Order of two Bloch levels at M in a hexagonal lattice with space group P6̄2m

A particle in the infinite continuum has H = −∇² + V, with

V = 0.3 C₁ − 0.3 C₂ − 0.2 C₃
C₁ = cos x + cos y + cos(x − y)
C₂ = [cos x + cos y + cos(x − y)] cos z
C₃ = sin(2x − y) − sin(x − 2y) − sin(x + y)

The coordinates are the phases bᵢ·r of the cell's reciprocal basis, so ∇² = ∂x² + ∂x∂y + ∂y² + 0.25∂z², with energies in units of ħ²b₁²/2m. Reciprocal vectors G = (h, j, l) have integer entries, and |G|² = h² + hj + j² + 0.25l².

At Bloch vector k = (1/2, 0, 0), sector A is even under (x, y, z) → (x, y, −z), and odd under (−x, −x + y, z). Sector B is even under (−x, −x + y, z) and (−x, −x + y, −z). Bound their lowest levels, E_A and E_B, and Δ = E_B − E_A.

Bounds are rounded outwards (lower ones down, upper ones up). Percentages, and bounds on Δ for this V, come from the printed numbers.

Term by term V ≥ −(0.3×3 + 0.3×3 + 0.2×3) = −2.4, and subdividing the cell proves V ≥ v = −0.901.

Sector A has symmetrized waves of kinetic energy 0.25, 0.5, 1.25, …, of which 15 are needed.

function | kinetic energy t | mean square
f₁ = sin(x/2) | 0.25 | 1/2
f₂ = sin(x/2) cos z | 0.5 | 1/4
f₃ = sin(x/2) cos 2z | 1.25 | 1/4
f₄ = cos(3x/2 − y) − cos(x/2 + y) | 1.75 | 1
f₅ = sin(3x/2 − y) + sin(x/2 + y) | 1.75 | 1
f₆ = cos(3x/2 − y) cos z − cos(x/2 + y) cos z | 2 | 1/2
f₇ = sin(3x/2 − y) cos z + sin(x/2 + y) cos z | 2 | 1/2
f₈ = sin(3x/2) | 2.25 | 1/2
f₉ = sin(3x/2) cos z | 2.5 | 1/4
f₁₀ = sin(3x/2 − y) cos 2z + sin(x/2 + y) cos 2z | 2.75 | 1/2
f₁₁ = sin(3x/2) cos 2z | 3.25 | 1/4
f₁₂ = cos(3x/2 − 2y) − cos(x/2 − 2y) | 3.25 | 1
f₁₃ = cos(3x/2 − 2y) cos z − cos(x/2 − 2y) cos z | 3.5 | 1/2
f₁₄ = cos(5x/2 − y) − cos(3x/2 + y) | 4.75 | 1
f₁₅ = cos(5x/2 − y) cos z − cos(3x/2 + y) cos z | 5 | 1/2

C₁f₁ = −(1/2) f₁ + (1/2) f₅ + (1/2) f₈
C₂f₁ = −(1/2) f₂ + (1/2) f₇ + (1/2) f₉
C₃f₁ = (1/2) f₄ + (1/2) f₁₂ − (1/2) f₁₄
Vf₁ = −0.15 f₁ + 0.15 f₂ − 0.1 f₄ + 0.15 f₅ − 0.15 f₇ + 0.15 f₈ − 0.15 f₉ − 0.1 f₁₂ + 0.1 f₁₄
C₁f₂ = −(1/2) f₂ + (1/2) f₇ + (1/2) f₉
C₂f₂ = −(1/4) f₁ − (1/4) f₃ + (1/4) f₅ + (1/4) f₈ + (1/4) f₁₀ + (1/4) f₁₁
C₃f₂ = (1/2) f₆ + (1/2) f₁₃ − (1/2) f₁₅
Vf₂ = 0.075 f₁ − 0.15 f₂ + 0.075 f₃ − 0.075 f₅ − 0.1 f₆ + 0.15 f₇ − 0.075 f₈ + 0.15 f₉ − 0.075 f₁₀ − 0.075 f₁₁ − 0.1 f₁₃ + 0.1 f₁₅

So f₁ has energy θ = 0.25 − 0.15 = 0.1, and squared couplings (after normalization) w₂ = 0.15²/2 = 0.01125, w₄ = 0.1²×2 = 0.02, w₅ = 0.15²×2 = 0.045, w₇ = 0.15² = 0.0225, w₈ = 0.15² = 0.0225, w₉ = 0.15²/2 = 0.01125, w₁₂ = 0.1²×2 = 0.02 and w₁₄ = 0.1²×2 = 0.02. Orthogonal to f₁ and f₂, H ≥ t + v ≥ 1.25 − 0.901 = 0.349. So E = −0.121 is a lower bound if the Schur complement of H − E on f₁ and f₂ is nonnegative. Each other function lowers that by at most the product of its couplings over t + v − E, which leaves 1/2 × [[a, b], [b, c]], with
a = 0.221 − 0.065/0.97 − 0.0225/1.22 − 0.0225/1.47 − 0.01125/1.72 − 0.02/2.47 − 0.02/3.97 ≥ 0.1005
c = 0.2355 − 0.0028125/0.47 − 0.01125/0.97 − 0.0325/1.22 − 0.005625/1.47 − 0.01125/1.72 − 0.005625/1.97 − 0.0028125/2.47 − 0.01/2.72 − 0.01/4.22 ≥ 0.1708
|b| = |0.075 + 0.0225/0.97 + 0.0225/1.22 + 0.01125/1.47 + 0.01125/1.72| ≤ 0.1309
As a > 0 and ac ≥ b², E_A ≥ −0.121. From above, f₁ + u f₂ has energy (0.1 + 0.15 u + 0.175 u²)/(1 + 0.5 u²), and u = −0.52 gives E_A ≤ 0.062.

Sector B starts at t = 0.25, 0.5, 0.75, …, of which 16 are needed.

function | t | mean square
g₁ = cos(x/2) | 0.25 | 1/2
g₂ = cos(x/2) cos z | 0.5 | 1/4
g₃ = cos(x/2 − y) | 0.75 | 1/2
g₄ = sin(x/2 − y) | 0.75 | 1/2
g₅ = cos(x/2 − y) cos z | 1 | 1/4
g₆ = cos(3x/2 − y) + cos(x/2 + y) | 1.75 | 1
g₇ = sin(3x/2 − y) − sin(x/2 + y) | 1.75 | 1
g₈ = cos(3x/2 − y) cos z + cos(x/2 + y) cos z | 2 | 1/2
g₉ = cos(3x/2) | 2.25 | 1/2
g₁₀ = cos(3x/2) cos z | 2.5 | 1/4
g₁₁ = cos(3x/2 − 2y) + cos(x/2 − 2y) | 3.25 | 1
g₁₂ = sin(3x/2 − 2y) + sin(x/2 − 2y) | 3.25 | 1
g₁₃ = cos(3x/2 − 2y) cos z + cos(x/2 − 2y) cos z | 3.5 | 1/2
g₁₄ = sin(5x/2 − y) − sin(3x/2 + y) | 4.75 | 1
g₁₅ = sin(5x/2 − 2y) − sin(x/2 + 2y) | 5.25 | 1
g₁₆ = sin(3x/2 − 3y) | 6.75 | 1/2

C₁g₁ = (1/2) g₁ + g₃ + (1/2) g₆ + (1/2) g₉
C₂g₁ = (1/2) g₂ + g₅ + (1/2) g₈ + (1/2) g₁₀
C₃g₁ = (1/2) g₇ − (1/2) g₁₂ + (1/2) g₁₄
Vg₁ = 0.15 g₁ − 0.15 g₂ + 0.3 g₃ − 0.3 g₅ + 0.15 g₆ − 0.1 g₇ − 0.15 g₈ + 0.15 g₉ − 0.15 g₁₀ + 0.1 g₁₂ − 0.1 g₁₄
C₁g₃ = g₁ + (1/2) g₆ + (1/2) g₁₁
C₂g₃ = g₂ + (1/2) g₈ + (1/2) g₁₃
C₃g₃ = −(1/2) g₄ + (1/2) g₁₅ − (1/2) g₁₆
Vg₃ = 0.3 g₁ − 0.3 g₂ + 0.1 g₄ + 0.15 g₆ − 0.15 g₈ + 0.15 g₁₁ − 0.15 g₁₃ − 0.1 g₁₅ + 0.1 g₁₆

Here θ = 0.25 + 0.15 = 0.4, and w₂ = 0.15²/2 = 0.01125, w₃ = 0.3² = 0.09, w₅ = 0.3²/2 = 0.045, w₆ = 0.15²×2 = 0.045, w₇ = 0.1²×2 = 0.02, w₈ = 0.15² = 0.0225, w₉ = 0.15² = 0.0225, w₁₀ = 0.15²/2 = 0.01125, w₁₂ = 0.1²×2 = 0.02 and w₁₄ = 0.1²×2 = 0.02. Keeping g₁ and g₃, with E = −0.448 below 0.5 − 0.901:
a = 0.848 − 0.01125/0.047 − 0.045/0.547 − 0.065/1.297 − 0.0225/1.547 − 0.0225/1.797 − 0.01125/2.047 − 0.02/2.797 − 0.02/4.297 ≥ 0.4318
c = 1.198 − 0.045/0.047 − 0.01/0.297 − 0.045/1.297 − 0.0225/1.547 − 0.045/2.797 − 0.0225/3.047 − 0.02/4.797 − 0.01/6.297 ≥ 0.1284
|b| = |0.3 − 0.0225/0.047 − 0.045/1.297 − 0.0225/1.547| ≤ 0.228
As a > 0 and ac ≥ b², E_B ≥ −0.448. From above, g₁ + u g₃ has energy (0.4 + 0.6 u + 0.75 u²)/(1 + u²), and u = −0.57 gives E_B ≤ 0.228.

So far −0.51 ≤ Δ ≤ 0.349, which leaves the order open. Now let P project on a sector's n functions of least kinetic energy, listed above or not. Ritz's upper bound ignores the rest. Schur's lower bound keeps the couplings to them, but lowers V to −0.901 among them. Aronszajn's lowers W = V + 0.901 ≥ 0 to WP(PWP)⁻¹PW, and also bounds the second level, which Temple's inequality needs.

sector | n | Ritz (upper) | Schur | Aronszajn | Temple | (upper − best lower)/splitting | time
A | 1 | 0.10 | −0.43 | −0.41 | no bound | 334% | 5 ms
A | 3 | 0.07 | −0.13 | −0.09 | −0.87 | 105% | 5 ms
A | 7 | −0.009 | −0.046 | −0.042 | −0.234 | 22% | 6 ms
A | 17 | −0.0278 | −0.0359 | −0.0354 | −0.1166 | 5.0% | 6 ms
A | 41 | −0.03397 | −0.03423 | −0.03422 | −0.03912 | 0.16% | 11 ms
A | 91 | −0.0341888 | −0.0341930 | −0.0341930 | −0.0343295 | 0.0028% | 24 ms
A | 202 | −0.03419267 | −0.03419270 | −0.03419270 | −0.03419400 | 2.0×10⁻⁵% | 83 ms
B | 1 | 0.40 | −0.44 | −0.41 | no bound | 531% | 8 ms
B | 4 | 0.23 | −0.17 | −0.06 | no bound | 190% | 17 ms
B | 11 | 0.155 | 0.098 | 0.105 | −0.334 | 33% | 6 ms
B | 25 | 0.1232 | 0.1175 | 0.1176 | 0.0365 | 3.7% | 7 ms
B | 61 | 0.11854 | 0.11838 | 0.11839 | 0.11448 | 0.098% | 15 ms
B | 135 | 0.1184069 | 0.1184052 | 0.1184052 | 0.1183287 | 0.0011% | 50 ms

Hence 0.15259787 ≤ Δ ≤ 0.15259960, and A is lower. Among all the levels at this k (uncertified), E_A is band 1 and E_B is band 2.

First-order perturbation theory gives Δ = 0.3. Second order gives 0.1 − 0.01125/0.25 − 0.065/1.5 − 0.0225/1.75 − 0.0225/2 − 0.01125/2.25 − 0.02/3 − 0.02/4.5 ≈ −0.0286 for A, which is provably too high, by about 3.7% of |Δ|. For B it gives 0.4 − 0.01125/0.25 − 0.09/0.5 − 0.045/0.75 − 0.065/1.5 − 0.0225/1.75 − 0.0225/2 − 0.01125/2.25 − 0.02/3 − 0.02/4.5 ≈ 0.0314, which is provably too low, by about 57% of |Δ|.

With λV in place of V, the two unrounded second-order sums predict Δ ≈ 0.3 λ − 0.24 λ².

λ | predicted | certified Δ
−1 | −0.540 | [−0.647, −0.646]
0.25 | 0.0600 | [0.0631, 0.0632]
0.5 | 0.0900 | [0.109, 0.110]
1 | 0.0600 | [0.152, 0.153]
2 | −0.360 | [0.154, 0.155]
4 | −2.64 | [0.133, 0.134]